⁹³Ru in the p1/2–g9/2 shell model with a Gaussian force

⁹³Ru is modelled as six protons and eleven neutrons outside an inert ⁷⁶Sr core, in the finite basis of the orbits 1p1/2 and 0g9/2 at ε = 0 and 0.9 MeV. They interact only through the force v exp(−r₁₂²/(0.8 b)²), for oscillator orbitals of length b, with v = −48, −32, 0 and 0 MeV in triplet-even, singlet-even, triplet-odd and singlet-odd states. Bound the ground-state energy E, the lowest of 784 levels.

After allowing for any numerical error, bounds are rounded outwards (lower ones down, upper ones up). Gaps come from the printed numbers.

Diagonal elements of the interaction V, in MeV:
p1/2–p1/2, J = 0, 1: −0.63, −1.33
p1/2–g9/2, J = 4, 5: −1.04, −0.68 (T = 0) and −0.02, −0.35 (T = 1)
g9/2–g9/2, J = 0…9: −1.30, −1.13, −0.50, −0.69, −0.25, −0.55, −0.16, −0.66, −0.12, −1.62
Between J = 0 pairs in p1/2, g9/2, V ≈ [−0.63, −0.42; −0.42, −1.30].

Average over all determinants of protons (p1/2)² (g9/2)⁴, neutrons (p1/2)² (g9/2)⁹. Pair counts times means of the unrounded V, isospin 0 then 1, are 3·(−1.3333) + 3·(−0.6270) for p1/2–p1/2, 13·(−0.8416) + 39·(−0.2016) for p1/2–g9/2 and 19.8·(−1.0000) + 58.2·(−0.2281) for g9/2–g9/2. With Σε = 11.7, this centroid gives E ≤ −46.05.

H is the sum over 136 pairs of V + (ε₁ + ε₂)/16, whose lowest eigenvalues, with their (J, T), are at least −1.557 (1⁺, 0), −1.510 (9⁺, 0), −1.415 (0⁺, 1) and −0.981 (4⁻, 0). So E ≥ 136·(−1.557) ≥ −211.76. By Sasaki's bound one pair state holds at most (17 − 1)/2 = 8 pairs, so filling the multiplets gives E ≥ 24·(−1.557) + 112·(−1.510) ≥ −206.49.

Minimizing ⟨H⟩ over two-body density matrices that obey necessary conditions gives a lower bound. Coupled to good angular momentum, the matrix has 18 entries, with ⟨T²⟩ ≥ 35/4. D, Q and G require ⟨O†O⟩ ≥ 0 for O = aa, a†a† and a†a, and T1 and T2 require ⟨O†O + OO†⟩ ≥ 0 for a†a†a† and a†a†a, in blocks labelled by the rank, parity and isospin of O. Where a row's optimum clearly violates a block not yet imposed, one is named. The last row gives up isospin averaging, to fix exactly Z = 6 valence protons.
conditions | blocks, largest size | E ≥ | gap | violated eigenvalue | time
D | 14, 2 | −197.47 | 6427% | G(5⁻, 0): −10 | 7 ms
DQ | 28, 2 | −69.83 | 925% | G(9⁺, 0): −1.2 | 10 ms
DG | 38, 2 | −52.80 | 191% | Q(1⁺, 0): −0.14 | 30 ms
DQG | 52, 2 | −50.86 | 107% | T2(7/2⁺, 1/2): −0.15 | 30 ms
+T1 | 93, 5 | −50.86 | 107% | T2(7/2⁺, 1/2): −0.15 | 60 ms
+T2 | 140, 16 | −49.72 | 58% | – | 0.1 s
+sharp Z | 156, 32 | −48.61 | 10% | – | 0.4 s
From above, Hartree–Fock (0.1 s) gives −47.46 and diagonalization in the better parity sector (371 states, 80 ms) gives −48.37. So −48.61 ≤ E ≤ −48.37 MeV, with the lower bound from the +sharp Z row, whose own certificate isn't printed. Gaps to that upper bound are shares of 2.32 MeV, the trial state's gain below the centroid.

In the trial state, the DQG certificate's squares make up its gap of 2.49 MeV (Q 60%, G 40%). Of its 24 G blocks, these matter most. Listed, from unrounded values, are the lowest eigenvalue at the DQ optimum, the MeV lost if the block is dropped, its squares' value in the trial state, and the main transitions in its leading square.
block | eigenvalue | loss | value | transitions
(1⁺, 0) | −0.95 | 0.79 | 0.06 | 64% p1/2→p1/2, 36% g9/2→g9/2
(9⁺, 0) | −1.23 | 0.26 | 0.45 | 100% g9/2→g9/2
(5⁻, 0) | −1.00 | 0.15 | 0.06 | 84% g9/2→p1/2, 16% p1/2→g9/2
(5⁺, 0) | −1.22 | 0.079 | 0.28 | 100% g9/2→g9/2
(0⁺, 1) | 0.48 | 0.0053 | 0.03 | 99% p1/2→p1/2

The orbits' occupations (uncertified), and the number of pairs in the fullest J = 0 isotriplet, with I the total spin:
optimum | p1/2 | g9/2 | pairs | ⟨I²⟩
DQ | 3.34 | 13.66 | 18.71 | −472.0
DQG | 3.72 | 13.28 | 3.53 | 46.0
+T1 | 3.72 | 13.28 | 3.53 | 46.0
+T2 | 3.80 | 13.20 | 3.18 | 1.3
Hartree–Fock | 4.00 | 13.00 | 3.00 | 45.8
diagonalization | 3.88 | 13.12 | 3.07 | 24.8

With ⟨H⟩ ≤ −48.37 added, the last rung proves that the lowest state has, on average, 3.37 to 4.00 nucleons in p1/2 and 12.99 to 13.63 in g9/2.